Cutting planes from counting electrons and coupling spins: 5 electrons in 7 orbitals of AsO at 2.85 Å

AsO, with its nuclei 2.85 Å apart along z. We keep 5 electrons in 7 localized ROHF/def2-TZVP orbitals of the doublet, and freeze the other 36. Filled in the mean field: 1 = s(As), 2 = pz(As). Half filled: 3 = px(As). Empty: 4 = py(As), 5 = pz(O), 6 = outer hybrid(As), 7 = outer dxz(As). Outer orbitals lie beyond the valence shells.

H = Σ h_pq E_pq + ½ Σ (pq|rs)(E_pq E_rs − δ_qr E_ps), where E_pq = a_p†a_q + b_p†b_q, and a and b annihilate up and down electrons. Our bounds are for this finite model, defined by these rounded integrals, with h_pq = h_qp, (pq|rs) = (qp|rs) = (rs|pq) and all others zero. Repulsion integrals under 8 were replaced by their mean field. All energies are in millihartree.
h11 = −2234, h22 = −1697, h33 = −1740, h44 = −1724, h55 = −1008, h66 = −1053, h77 = −1228, h15 = −70, h16 = 56, h25 = −179, h26 = −250, h37 = −2, h56 = −90
(11|11) = 450, (11|22) = 379, (11|33) = 401, (11|44) = 395, (11|55) = 213, (11|66) = 346, (11|77) = 401, (22|22) = 363, (22|33) = 332, (22|44) = 330, (22|55) = 265, (22|66) = 317, (22|77) = 359, (33|33) = 397, (33|44) = 347, (33|55) = 197, (33|66) = 313, (33|77) = 377, (44|44) = 386, (44|55) = 198, (44|66) = 303, (44|77) = 340, (55|55) = 715, (55|66) = 182, (55|77) = 214, (66|66) = 321, (66|77) = 325, (77|77) = 395
(12|12) = 80, (13|13) = 86, (14|14) = 83, (15|15) = 11, (16|16) = 32, (17|17) = 38, (23|23) = 20, (24|24) = 20, (25|25) = 58, (26|26) = 48, (27|27) = 58, (34|34) = 23, (36|36) = 17, (37|37) = 63, (46|46) = 8, (47|47) = 9, (56|56) = 8, (67|67) = 18
(11|15) = 19, (11|16) = −23, (11|25) = 60, (11|26) = 83, (11|56) = 28, (22|15) = 10, (22|25) = 33, (22|26) = 61, (22|56) = 21, (33|15) = 16, (33|16) = −27, (33|25) = 49, (33|26) = 61, (33|56) = 20, (44|15) = 16, (44|16) = −14, (44|25) = 47, (44|26) = 55, (44|56) = 19, (55|12) = 48, (55|15) = −17, (55|25) = −140, (55|26) = 28, (55|37) = 31, (55|56) = −8, (66|12) = −27, (66|16) = −11, (66|25) = 48, (66|26) = 36, (66|37) = −24, (66|56) = 12, (77|15) = 15, (77|16) = −16, (77|25) = 51, (77|26) = 65, (77|56) = 23
(12|15) = 23, (12|16) = 34, (12|25) = −15, (12|26) = 17, (12|37) = 61, (12|56) = 10, (13|27) = 61, (13|36) = −24, (13|57) = 21, (13|67) = 23, (15|16) = 9, (15|25) = 10, (15|26) = 11, (15|37) = 18, (16|37) = 25, (17|23) = 27, (17|35) = 9, (17|36) = 11, (23|36) = 8, (25|26) = 13, (25|37) = −9, (25|56) = 9, (26|37) = 11, (26|56) = 17, (27|36) = −12, (27|57) = 19, (27|67) = 17, (36|67) = −10

How far can a lower bound on the energy E of the lowest doublet be raised by linear inequalities that can be derived by hand, with no new matrix conditions? The variational 2-RDM (two-electron reduced density matrix) lower bound, or bootstrap, is a semidefinite program. Its unknowns are the one- and two-body moments (expectation values), and it minimizes ⟨H⟩ under conditions that the true state meets. The moments that it finds, the minimizer, need not be those of any state. They can be taken real, and averaged over spin rotations and the changes of orbitals' signs that leave H unchanged. For an open shell, averaging over rotations makes the program smaller but the bound weaker. We start with the sum rules ⟨N⟩ = 5, ⟨E_pq N⟩ = 5⟨E_pq⟩ and ⟨S²⟩ = ¾, and with ⟨O†O⟩ ≥ 0 for every O that removes two electrons (the P condition), adds two (Q) or moves one (G). At each step we try several further conditions, and keep the cheapest that gains at least nine tenths as much as the best.

For orbital 1, say, n1 = E11, m1 = 2 − n1, q1 = n1 − 1, S1 is its spin, and z1, s1 and d1 project on zero, single and double occupation. A configuration lists the number of electrons in each orbital. The upper bound comes from a trial state, here the lowest doublet eigenvector, at −6105.436. Its main configurations, with their weights rounded down, are 2201000 89.2%, 2021000 7.7%, 1111001 1.3%, 2001200 0.50%, 0221000 0.48%, 2101100 0.22%. Numbers are computed in floating point unless they are called proved. Proved bounds are rounded outwards. Unproved energies and gains can be off by 1 in their last digit, as we round them so that they add up. Working uses the printed numbers, an expectation value given without working uses the unrounded moments, and a 0 may be a small number rounded.

Step 1. P, Q and G give −6120.279, which leaves a gap of 14.843. We show a few of the moments, rounded, in units of 10⁻⁴. We mostly pick ones that differ a lot from the trial state's, or that a test below depends on.
moment | meaning | trial state | minimizer
d7 | outer dxz(As) doubly occupied | 16 | 96
q4 | excess electrons in py(As) | 0 | −6354
s4 | py(As) singly occupied | 10000 | 2947
z1 | s(As) empty | 62 | 186
S1·S2 | spin correlation of s(As) and pz(As) | −75 | −66
S3·S7 | spin correlation of px(As) and outer dxz(As) | −73 | −107
E41² | a pair from s(As) to py(As) | 0 | −1984
Against the trial state, the minimizer changes the terms of H that move no electrons by +15.43. Among the others, it saves most on moving a pair from s(As) to py(As) (−16.47).

To find the numbered tests, we scan thousands of simple inequalities at the minimizer, and pick a few that it breaks, favouring short ones with a large estimated gain.

(1) An odd number of electrons in px(As) leaves a net spin. With Y = n3 − 1 and T = 2 S1 + S3 + 2 S7, Y + 2Tz is odd, so its square is at least 1, and averaging over rotations gives 3Y² + 4T² ≥ 3.
⟨Y²⟩ = ⟨1 − n3 + 2 d3⟩ = 10000 − 8199 + 2(793) = 3387
⟨T²⟩ = ⟨3 s1 + ¾ s3 + 3 s7 + 4 S1·S3 + 8 S1·S7 + 4 S3·S7⟩ = 3(16) + ¾(6612) + 3(60) + 4(−55) + 8(14) + 4(−107) = 4651
⟨3Y² + 4T² − 3⟩ = 3(3387) + 4(4651) − 30000 = −1235, which is impossible. The trial state gives 2204. Mixing in 1235/3439 ≈ 36% of the trial state would repair it, so alone it can close at most that much of the gap.

(2) The spin of pz(As) can couple to s(As) only while that holds one electron, and S1·S2 is −¾ in a singlet and ¼ in a triplet. So S1·S2 ≥ −¾ s1.
⟨¾ s1 + S1·S2⟩ = ¾(16) + (−66) = −54, which is impossible. The trial state gives 30. So alone it can close at most 54/84 ≈ 64% of the gap.

(3) The spin of outer dxz(As) can't pair fully with pz(As) and px(As) at once. They have spin j ≤ 1, and its product with a spin ½ is at least −(j + 1)/2. So S7·(S2 + S3) ≥ −s7.
⟨s7 + S2·S7 + S3·S7⟩ = 60 + (−86) + (−107) = −133, which is impossible. The trial state gives 0.7.

A condition's cost is its number of Lagrange multipliers: one for an equation or inequality, and r(r + 1)/2 for each spin block with r rows, which makes 3724 for P, Q and G. Its gain is the rise in the bound when we add it and solve again.
condition | cost | gain
(1) alone | 1 | 0.231
(2) alone | 1 | 0.426
(3) alone | 1 | 0.723
(1), (2) and (3) | 3 | 0.990
(2) for every choice of orbitals | 42 | 0.831
(1) for every choice of orbitals | 105 | 0.704
(3) for every choice of orbitals | 105 | 1.593
We keep (3) for every choice of orbitals, and the gap falls to 13.250.

Step 2.
moment | meaning | trial state | minimizer
s4 | py(As) singly occupied | 10000 | 1452
z1 | s(As) empty | 62 | 198
m1q4 | holes in s(As) times excess electrons in py(As) | 0 | 317
S3·S5 | spin correlation of px(As) and pz(O) | 0 | −145
E41² | a pair from s(As) to py(As) | 0 | −2378

(4) An odd number of electrons in s(As), py(As), pz(O) and outer hybrid(As) leaves a net spin. With Y = m1 − q4 − n5 − n6 and T = S1 + S4 + S5 + S6, Y + 2Tz is odd, so 3Y² + 4T² ≥ 3.
⟨Y²⟩ = ⟨1 + m1 + n5 + n6 + 2 z1 − s4 + 2 d5 + 2 d6 − 2 m1q4 − 2 m1n5 − 2 m1n6 + 2 q4n5 + 2 q4n6 + 2 n5n6⟩ = 10000 + 412 + 390 + 111 + 2(198) − 1452 + 2(86) + 2(28) − 2(317) − 2(202) − 2(177) + 2(−277) + 2(−46) + 2(51) = 8149
⟨T²⟩ = ⟨¾ s1 + ¾ s4 + ¾ s5 + ¾ s6 + 2 S1·S4 + 2 S1·S5 + 2 S1·S6 + 2 S4·S5 + 2 S4·S6 + 2 S5·S6⟩ = ¾(17) + ¾(1452) + ¾(217) + ¾(56) + 2(22) + 2(−8) + 2(−8) + 2(−72) + 2(−23) + 2(−23) = 1082.5
⟨3Y² + 4T² − 3⟩ = 3(8149) + 4(1082.5) − 30000 = −1223, which is impossible. The trial state gives 2516. So alone it can close at most 1223/3739 ≈ 33% of the gap.

(5) W = S1·S3 − 3 S1·S4 vanishes unless s(As) has an unpaired electron. If only orbital 3 has one too, W ≥ −¾, and if only 4 has, W ≥ −¾. If both have, W is −½ in the quartet and ½ ± ½√13 in the doublets. So, rounding down, W ≥ −(11/8) s1.
⟨(11/8) s1 + S1·S3 − 3 S1·S4⟩ = (11/8)(17) + (−8) − 3(22) ≈ −51, which is impossible. The trial state gives 117. So alone it can close at most 51/168 ≈ 30% of the gap.

(6) While pz(O) holds one electron, the other orbitals have spin 0 or 1, to make ½ in all. Then S5·S = ½(S² + S5² − (S − S5)²) is ¾ or −¼. So S5·S ≥ −¼ s5.
⟨S5·S⟩ = ⟨¾ s5 + S1·S5 + S2·S5 + S3·S5 + S4·S5 + S5·S6 + S5·S7⟩ = ¾(217) + (−8) + (−72) + (−145) + (−72) + (−23) + (−41) ≈ −198
⟨¼ s5 + S5·S⟩ = ¼(217) + (−198) ≈ −144, which is impossible. The trial state gives 7.1.

A triangle inequality says that the probabilities of an occupation pattern on three spin orbitals and of its opposite have a nonnegative sum.
condition | cost | gain
(4) alone | 1 | 0.163
(5) alone | 1 | 0.125
(6) alone | 1 | 0.461
(6) for every choice of orbitals | 7 | 0.763
(2) for every choice of orbitals | 42 | 0.000
(1) for every choice of orbitals | 105 | 0.040
(5) for every choice of orbitals | 210 | 0.144
all triangle inequalities | 728 | 0.134
The last addition has cut the gain of (2) for every choice of orbitals from 0.831 to 0.000. We keep (6) for every choice of orbitals, and the gap falls to 12.487.

Step 3.
moment | meaning | trial state | minimizer
q4 | excess electrons in py(As) | 0 | −7985
s4 | py(As) singly occupied | 10000 | 1169
z1 | s(As) empty | 62 | 194
m1q4 | holes in s(As) times excess electrons in py(As) | 0 | 317
E41² | a pair from s(As) to py(As) | 0 | −2385

(7) An odd number of electrons in s(As), py(As) and outer hybrid(As) leaves a net spin. With Y = m1 − q4 − n6 and T = S1 − S4 + S6, Y + 2Tz is odd, so 3Y² + 4T² ≥ 3.
⟨Y²⟩ = ⟨1 + m1 + n6 + 2 z1 − s4 + 2 d6 − 2 m1q4 − 2 m1n6 + 2 q4n6⟩ = 10000 + 399 + 110 + 2(194) − 1169 + 2(29) − 2(317) − 2(181) + 2(−35) = 8720
⟨T²⟩ = ⟨¾ s1 + ¾ s4 + ¾ s6 − 2 S1·S4 + 2 S1·S6 − 2 S4·S6⟩ = ¾(12) + ¾(1169) + ¾(51) − 2(20) + 2(−6) − 2(19) = 834
⟨3Y² + 4T² − 3⟩ = 3(8720) + 4(834) − 30000 = −504, which is impossible. The trial state gives 1685. So alone it can close at most 504/2189 ≈ 23% of the gap.

(8) The spin of py(As) can couple to s(As) only while that holds one electron. So S1·S4 ≤ ¼ s1.
⟨¼ s1 − S1·S4⟩ = ¼(12) − 20 = −17, which is impossible. The trial state gives 29.3. So alone it can close at most 17/46.3 ≈ 37% of the gap.

condition | cost | gain
(7) alone | 1 | 0.121
(8) alone | 1 | 0.140
(4) alone | 1 | 0.015
(8) for every choice of orbitals | 42 | 0.240
(7) for every choice of orbitals | 105 | 0.135
(5) for every choice of orbitals | 210 | 0.235
all triangle inequalities | 728 | 0.141
We keep (8) for every choice of orbitals, and the gap falls to 12.247.

One more scan finds no promising inequality that differs much from the earlier tests, so we stop.

Erdahl's T1 condition is ⟨O†O + OO†⟩ ≥ 0 for any sum O of products of three annihilators. The three-body terms cancel. T2 is like T1, but for products of a creator followed by two annihilators. T2′ extends T2 by letting each of its two squares add its own single annihilators, on any of the same orbitals, to O.
These three additions cost 154, and close 17% of the gap. Leaving out each addition in turn would lose 0.144, 0.843 and 0.240. For comparison, P, Q and G would leave 10.084 with all of T1 at a cost of 6958, or 0.804 with all of T2′ at a cost of 74781. On top of all of T2′, our inequalities would still gain 0.048, so it doesn't imply them all.

For the member of the multiplet with Sz = S, which S₊ annihilates, instead of the average over rotations, P, Q and G alone would cost 10675 and leave an energy gap of 8.442.

For the conditions that we kept, the Lagrange multipliers write H as a constant plus terms with nonnegative expectation values (a sum-of-squares certificate, too long to print). Rounding them and the trial state, checking in exact arithmetic and rounding the result outwards proves −6117.684 ≤ E ≤ −6105.436.
Evaluating the certificate in the trial state shows where the remaining gap is, rounded so as to add up: 2.360 in P, 2.140 in Q, 5.816 in G, 0.458 in (3) for every choice of orbitals, 0.374 in (6) for every choice of orbitals and 1.099 in (8) for every choice of orbitals.